O(4) quantum rotors on the Shastry–Sutherland lattice

Each site of the infinite Shastry–Sutherland lattice (a square lattice with orthogonal diagonals in every second square) has a unit vector n with 4 components, whose squared angular momentum L² has levels l(l + 2). A site has 4 square bonds and 1 diagonal bond.
H = ½ Σ L_i² − Σ_square n_i·n_j − ½ Σ_diagonal n_i·n_j.
Bound the ground-state energy per site, e.

Bounds are rounded outwards (lower ones down, upper ones up). Gaps come from the printed bounds.

Write the coupling as −(9/4)n·γn, where the matrix γ has 2/9 on square bonds and 1/9 on diagonal bonds. Then −1 ≤ γ ≤ 1, and dropping L² gives e ≥ −9/4. Next give each bond the share |γ_ij| of its ends' kinetic energy. Its ground state is rotation invariant, and there it is |γ_ij| times the pendulum L² − (9/2) cos θ, with cos θ = n_i·n_j, which is tridiagonal on the zonal harmonics C_l, since cos θ C_l = ((l + 2)C_(l+1) + l C_(l−1))/(2l + 2). Its off-diagonal entries are negative, so putting any positive numbers in place of the C_l bounds it by the least ratio of a row's value to its C_l. Successive ratios C_l/C_(l−1) = 0.298, 0.167, 0.105, 0.0796, 1, 1, … give at least −1.341. The shares add up to ½ per site, so e ≥ −0.671.

Completing a square gives L_i² ≥ div F_i − F_i² for any tangent field F_i. For a matrix B = b(γ), let F_i be the part of (Bn)_i tangent to the sphere, and s = n_i·(Bn)_i. Then L_i² ≥ 3(B_ii − s) + s² − (Bn)_i², and s² − 3s ≥ −9/4. What is left of H is a quadratic form in unit vectors, which its extreme eigenvalue bounds, so
e ≥ (3/2) tr b − 9/8 − ½ max(b² + (9/2)γ),
with the trace taken per site and the maximum over −1 ≤ γ ≤ 1. Closed walks, with steps u = 2/9 and v = 1/9, give tr γ² = 4u² + v² = 17/81, tr γ³ = 6u²v = 8/243, tr γ⁴ = 36u⁴ + 16u²v² + v⁴ = 641/6561, tr γ⁵ = 120u⁴v + 20u²v³ ≈ 0.0339 and tr γ⁶ = 400u⁶ + 360u⁴v² + 36u²v⁴ + v⁶ ≈ 0.0593, while tr γ = 0.
b = 2.08 − 1.08γ has tr b = 2.08 and b² + (9/2)γ = 4.3264 + 0.0072γ + 1.1664γ² ≤ 5.5, so e ≥ −0.755.
b = 2.18 − 1.14γ − 0.49γ² has tr b ≈ 2.07716 and b² + (9/2)γ = 4.7524 − 0.4704γ − 0.8368γ² + 1.1172γ³ + 0.2401γ⁴ ≤ 4.805, so e ≥ −0.412.
b = 2.17 − 1.04γ − 0.43γ² − 0.25γ³ has tr b ≈ 2.07152 and b² + (9/2)γ = 4.7089 − 0.0136γ − 0.7846γ² − 0.1906γ³ + 0.7049γ⁴ + 0.215γ⁵ + 0.0625γ⁶ ≤ 4.709, so e ≥ −0.373.
The spherical model's b = √(4.5 − (9/2)γ) has tr b ≥ 2.0417 by Gauss quadrature, so e ≥ −0.313, which is the spin-wave energy less 9/8.

From above, independent rotors with |ψ|² = exp(κ cos θ) have ⟨cos θ⟩ = m(κ) = I₂(κ)/I₁(κ) and energy (3/8)κm − (9/4)m². At κ = 2.4, m = 0.4935 and e ≤ −0.103. Let h = (9/2)γn. The Jastrow state |ψ|² = exp(½β Σ n·h) has, by parts, the energy ((3/8)β − ½)⟨n·h⟩. Take β = 0.54. Given the neighbours, n·h has the mean |h|m(β|h|). As m(x)/x falls, |h| ≤ 9/2, and ⟨h²⟩ ≥ 17/4 by Griffiths' inequality, ⟨n·h⟩ ≥ (17/18)m(2.43) ≥ 0.4700, and e ≤ −0.139. Let |ψ|² be the distribution of the directions of Gaussian vectors, each component with covariance R = (9/2 + 0.14 − (9/2)γ)^(−1/2). Their correlation ρ ≥ 0.1869 and 0.1522 across bonds gives ⟨n_i·n_j⟩ = (9π/32)ρ ₂F₁(½, ½; 3; ρ²) ≥ 0.1656 and 0.1347. The kinetic energy is ⅛ of the Fisher information under rotations, which forgetting the lengths can't raise. So it is at most (3/2)(R_ii (R⁻¹)_ii − 1) ≤ 0.2025, and e ≤ 0.2025 − 2 × 0.1656 − 1/4 × 0.1347 ≤ −0.162.

The table collects the lower bounds, by the degree of b. Gaps to −0.162 are relative to the best trial state's |e|, 0.162.
method | e ≥ | gap | seconds
single bonds | −0.671 | 314% | –
degree 1 | −0.755 | 366% | 0.005
degree 2 | −0.412 | 154% | 0.01
degree 3 | −0.373 | 130% | 0.008
degree 5 | −0.332 | 105% | 0.02
degree 8 | −0.319 | 97% | 0.07
square root | −0.313 | 93% | 0.1
So −0.313 ≤ e ≤ −0.162. Second-order perturbation theory gives −(2 × 1 + 1/2 × 1/4)/12 ≈ −0.177, which isn't excluded. Spin waves give −9/4 + 3/2 × 2.042 ≈ 0.81, above a trial state.

With N components, the coupling scaled as N(N − 1), and the better lower bound's gap relative to the size of the upper bound:
N | factor | e ≥ (bonds) | e ≥ (square root) | e ≤ | state | gap
2 | 1/6 | −0.1174 | −0.0833 | −0.0242 | Jastrow | 244%
3 | 1/2 | −0.342 | −0.182 | −0.074 | Gaussian | 146%
5 | 5/3 | −1.107 | −0.479 | −0.285 | Gaussian | 68%
9 | 6 | −3.91 | −1.50 | −1.13 | Gaussian | 33%
16 | 20 | −12.89 | −4.65 | −3.98 | Gaussian | 17%
32 | 248/3 | −52.81 | −18.39 | −17.01 | Gaussian | 8.1%